Rydberg blockade on a rhombicuboctahedron, at detuning Δ = 1

Among 24 atoms, the blockaded pairs are the path 1–2–…–24, 1–3, 1–5, 1–17, 2–10, 2–16, 3–9, 4–6, 4–8, 5–23, 6–22, 7–12, 7–21, 8–12, 9–11, 10–15, 11–14, 13–20, 13–21, 14–19, 15–19, 16–18, 17–23, 18–24, 20–24, 22–24. No such pair may be doubly excited. In units of half the Rabi frequency, H = −Σ σˣᵢ − Δk on the allowed configurations, where k counts excited atoms and Δ = 1. Bound the lowest energy E₀.

Bounds, including those on Hψ/ψ, ⟨k⟩ and the cliques' levels, are rounded outwards (lower ones down, upper ones up). Widths come from the printed bounds.

Keeping the blockade only inside the cliques {1,2,3}, {4,5,6}, {7,8,12}, {9,10,11}, {13,20,21}, {14,15,19}, {16,17,18}, {22,23,24} enlarges the space, which can only lower the energy. Each clique is then a superatom whose drive grows as √size, with lowest level −(1 + √(1 + 4×3))/2 > −2.303, so E₀ ≥ −8×2.303 = −18.424.

Off-diagonal elements are ≤ 0, so E₀ ≥ min Hψ/ψ for any ψ > 0 (Barta). The N(k) configurations with k excitations leave at most F(k) atoms free to be excited. Take ψ = 0.77ᵏ. Then Hψ/ψ (last column) is lowest for an excited set that leaves the most free:
k | N | such a set | its free atoms | F | −k/0.77 − k − 0.77F ≥
0 | 1 | {} | {1…24} | 24 | −18.48
1 | 24 | {1} | {4,6…16,18…24} | 19 | −16.93
2 | 228 | {1,4} | {7,9…16,18…24} | 16 | −16.92
3 | 1104 | {1,4,7} | {9,10,11,13,14,15,16,18,19,20,22,23,24} | 13 | −16.91
4 | 2940 | {1,4,7,9} | {13,14,15,16,18,19,20,22,23,24} | 10 | −16.9
5 | 4368 | {1,4,7,9,13} | {15,16,18,19,22,23,24} | 7 | −16.89
6 | 3536 | {1,4,7,13,16,19} | {9,10,11,22,23,24} | 6 | −18.42
7 | 1440 | {1,4,7,9,13,16,19} | {22,23,24} | 3 | −18.41
8 | 234 | {1,4,7,9,13,15,18,22} | {} | 0 | −18.39
So this ψ gives E₀ ≥ −18.48. From above, ψ = 0.85ᵏ weights the rows by N×0.7225ᵏ ≈ 1, 17.3, 119, 416, 801, 860, 503, 148, 17.4. The unrounded weights give ⟨k⟩ ≥ 4.5788, so E₀ ≤ −(1 + 2/0.85)⟨k⟩ ≤ −15.35.

Now let ψ be any function of k. Barta gives E₀ ≥ −17.5 if every ratio r(k) = ψ(k+1)/ψ(k) has F(k)r(k) ≤ 17.5 − k − k/r(k−1). Rounding each down:
  r(0) = 17.5/24 → 0.7291
  r(1) = (17.5 − 1 − 1/0.7291)/19 → 0.7962
  r(2) = (17.5 − 2 − 2/0.7962)/16 → 0.8117
  r(3) = (17.5 − 3 − 3/0.8117)/13 → 0.831
  r(4) = (17.5 − 4 − 4/0.831)/10 → 0.8686
  r(5) = (17.5 − 5 − 5/0.8686)/7 → 0.9633
  r(6) = (17.5 − 6 − 6/0.9633)/6 → 0.8785
  r(7) = (17.5 − 7 − 7/0.8785)/3 → 0.8439
and finally 17.5 − 8 − 8/0.8439 ≈ 0.020 ≥ 0. This is a tridiagonal eigenproblem with squared off-diagonals (k+1)F(k) = 24, 38, 48, 52, 50, 42, 42, 24. Rayleigh's upper bound replaces F(k) by its mean (k+1)N(k+1)/N(k), giving 24, 2²×228/24 ≈ 38.0, 3²×1104/228 ≈ 43.6, 4²×2940/1104 ≈ 42.6, 5²×4368/2940 ≈ 37.1, 6²×3536/4368 ≈ 29.1, 7²×1440/3536 ≈ 20.0, 8²×234/1440 ≈ 10.4.

Barta's and Rayleigh's bounds, each optimized separately, with parameters counted after symmetry and widths relative to the 7.6524 that driving provably gains below −8:
  ψ(k), from the two tridiagonal eigenvalues (8 parameters): [−17.4986, −15.4058], 27%
  × a factor per free atom (9 parameters): [−16.3305, −15.6117], 9.4%
  × second-neighbour pair factors (12 parameters): [−16.1178, −15.6158], 6.6%
  eigenvector (all 13,875 configurations): [−15.6525, −15.6524]

Elsewhere ψ(k) gives [−4.90, −4.82] at Δ = −4, [−12.85, −11.59] at Δ = 0, [−23.40, −20.74] at Δ = 2 and [−161.20, −160.51] at Δ = 20. For large Δ the ends approach −8Δ − 24/Δ and −8Δ − 10.4/Δ.